Concavity between exact solutions for a sextic potential on the half-line

(a) A particle on the half-line x > 0, with ψ(0) = 0, has H = −d²/dx² + V with V = 9x⁶/4 + 3x⁴ − 17x²/2 (ħ²/2m = 1). E₀ is its lowest energy. Enclose E₀ using nearby potentials whose lowest states are known in closed form.
(b) As in (a), with V = 4x⁶ + 4x⁴ − 35x²/3.
(c) As in (a), with V = 9x⁶ + 6x⁴ − 18x².

Bounds, including those on roots, are rounded outwards (lower ones down, upper ones up). Gaps and percentages come from the rounded numbers as printed.

(a) Writing ψ = xf(x) makes f a radial function in 3 dimensions, with ∇²f = f″ + 2f′/x and weight x².

Let λ be the coefficient of x² in V, here −17/2. The lowest level E(λ) is a minimum of linear functions, so it is concave. With φ = e^(−3x⁴/8 − x²/2),
  Hφ = [(λ + 13/2)x² + 3]φ
  H(x²φ) = [(λ + 25/2)x⁴ + 7x² − 6]φ
  H(x⁴φ) = [(λ + 37/2)x⁶ + 11x⁴ − 20x²]φ
At λ = −6N − 13/2, H keeps polynomials of degree N in x², times φ. The N + 1 eigenfunctions so found have at most N nodes in x > 0, so they are the lowest.

N = 0, λ = −13/2: E = 3.

N = 1, λ = −25/2: the matrix [[3, −6], [−6, 7]] has the characteristic polynomial E² − 10E − 15, with lowest root 5 − 2√10, between −1.3246 and −1.3245.

N = 2, λ = −37/2: the matrix [[3, −6, 0], [−12, 7, −20], [0, −6, 11]] has the characteristic polynomial E³ − 21E² − 61E + 921, with lowest root between −6.9364 and −6.9363.

The chord from N = 0 to 1 lies under the curve, so E₀ ≥ (2/3)(3) + (1/3)(−1.3246) ≥ 1.5584. The chord from N = 2 to 1, continued, lies over it: E₀ ≤ (5/3)(−1.3245) − (2/3)(−6.9364) ≤ 2.4168.

A trial state does better. Take f = (1 + 5x²/2)φ with φ = e^(−15x²/8), so that f′/φ = 5x/4 − 75x³/8. Averaging over the normalized φ², ⟨xⁿ⁺²⟩/⟨xⁿ⟩ = 2(n + 3)/15, so ⟨x²⟩ = 2/5, ⟨x⁴⟩ = 4/15, ⟨x⁶⟩ = 56/225, ⟨x⁸⟩ = 112/375 and ⟨x¹⁰⟩ = 2464/5625. Then
  norm = ⟨25x⁴/4 + 5x² + 1⟩ = 5/3 + 2 + 1 = 14/3
  kinetic = ⟨5625x⁶/64 − 375x⁴/16 + 25x²/16⟩ = 175/8 − 25/4 + 5/8 = 65/4
  potential = ⟨225x¹⁰/16 + 30x⁸ − 287x⁶/8 − 79x⁴/2 − 17x²/2⟩ = 154/25 + 224/25 − 2009/225 − 158/15 − 17/5 = −1742/225
and E₀ ≤ (65/4 − 1742/225)/(14/3) = 7657/4200 < 1.8231.

So 1.5584 ≤ E₀ ≤ 1.8231, a gap of 4.9% of the zero-point energy (5.42). Numerically (uncertified) E₀ ≈ 1.68164. On the same scale the lower bound misses it by 2.3%, and the upper bounds 2.4168 and 1.8231 by 14% and 2.6%.

(b) Let λ be the coefficient of x² in V, here −35/3. With φ = e^(−x⁴/2 − x²/2),
  Hφ = [(λ + 9)x² + 3]φ
  H(x²φ) = [(λ + 17)x⁴ + 7x² − 6]φ
  H(x⁴φ) = [(λ + 25)x⁶ + 11x⁴ − 20x²]φ
At λ = −8N − 9, H keeps polynomials of degree N in x², times φ.

N = 0, λ = −9: E = 3.

N = 1, λ = −17: the matrix [[3, −6], [−8, 7]] has the characteristic polynomial E² − 10E − 27, with lowest root 5 − 2√13, between −2.2112 and −2.2111.

N = 2, λ = −25: the matrix [[3, −6, 0], [−16, 7, −20], [0, −8, 11]] has the characteristic polynomial (E + 9)(E² − 30E + 145), with lowest root −9.

The chord from N = 0 to 1 lies under the curve, so E₀ ≥ (2/3)(3) + (1/3)(−2.2112) ≥ 1.2629. The chord from N = 2 to 1, continued, lies over it: E₀ ≤ (5/3)(−2.2111) − (2/3)(−9) ≤ 2.3149.

A trial state does better. Take f = (1 + 3x²)φ with φ = e^(−9x²/4), so that f′/φ = 3x/2 − 27x³/2. Averaging over the normalized φ², ⟨xⁿ⁺²⟩/⟨xⁿ⟩ = (n + 3)/9, so ⟨x²⟩ = 1/3, ⟨x⁴⟩ = 5/27, ⟨x⁶⟩ = 35/243, ⟨x⁸⟩ = 35/243 and ⟨x¹⁰⟩ = 385/2187. Then
  norm = ⟨9x⁴ + 6x² + 1⟩ = 5/3 + 2 + 1 = 14/3
  kinetic = ⟨729x⁶/4 − 81x⁴/2 + 9x²/4⟩ = 105/4 − 15/2 + 3/4 = 39/2
  potential = ⟨36x¹⁰ + 60x⁸ − 77x⁶ − 66x⁴ − 35x²/3⟩ = 1540/243 + 700/81 − 2695/243 − 110/9 − 35/9 = −110/9
and E₀ ≤ (39/2 − 110/9)/(14/3) = 131/84 < 1.5596.

So 1.2629 ≤ E₀ ≤ 1.5596, a gap of 4.7% of the zero-point energy (6.25). Numerically (uncertified) E₀ ≈ 1.41564. On the same scale the lower bound misses it by 2.4%, and the upper bounds 2.3149 and 1.5596 by 14% and 2.3%.

(c) Let λ be the coefficient of x² in V, here −18. With φ = e^(−3x⁴/4 − x²/2),
  Hφ = [(λ + 14)x² + 3]φ
  H(x²φ) = [(λ + 26)x⁴ + 7x² − 6]φ
  H(x⁴φ) = [(λ + 38)x⁶ + 11x⁴ − 20x²]φ
At λ = −12N − 14, H keeps polynomials of degree N in x², times φ.

N = 0, λ = −14: E = 3.

N = 1, λ = −26: the matrix [[3, −6], [−12, 7]] has the characteristic polynomial E² − 10E − 51, with lowest root 5 − 2√19, between −3.7178 and −3.7177.

N = 2, λ = −38: the matrix [[3, −6, 0], [−24, 7, −20], [0, −12, 11]] has the characteristic polynomial E³ − 21E² − 253E + 2073, with lowest root between −12.5016 and −12.5015.

The chord from N = 0 to 1 lies under the curve, so E₀ ≥ (2/3)(3) + (1/3)(−3.7178) ≥ 0.7607. The chord from N = 2 to 1, continued, lies over it: E₀ ≤ (5/3)(−3.7177) − (2/3)(−12.5016) ≤ 2.1383.

A trial state does better. Take f = (1 + 4x²)φ with φ = e^(−5x²/2), so that f′/φ = 3x − 20x³. Averaging over the normalized φ², ⟨xⁿ⁺²⟩/⟨xⁿ⟩ = (n + 3)/10, so ⟨x²⟩ = 3/10, ⟨x⁴⟩ = 3/20, ⟨x⁶⟩ = 21/200, ⟨x⁸⟩ = 189/2000 and ⟨x¹⁰⟩ = 2079/20000. Then
  norm = ⟨16x⁴ + 8x² + 1⟩ = 12/5 + 12/5 + 1 = 29/5
  kinetic = ⟨400x⁶ − 120x⁴ + 9x²⟩ = 42 − 18 + 27/10 = 267/10
  potential = ⟨144x¹⁰ + 168x⁸ − 231x⁶ − 138x⁴ − 18x²⟩ = 18711/1250 + 3969/250 − 4851/200 − 207/10 − 27/5 = −97551/5000
and E₀ ≤ (267/10 − 97551/5000)/(29/5) = 35949/29000 < 1.2397.

So 0.7607 ≤ E₀ ≤ 1.2397, a gap of 6.2% of the zero-point energy (7.67). Numerically (uncertified) E₀ ≈ 0.96371. On the same scale the lower bound misses it by 2.6%, and the upper bounds 2.1383 and 1.2397 by 15% and 3.6%.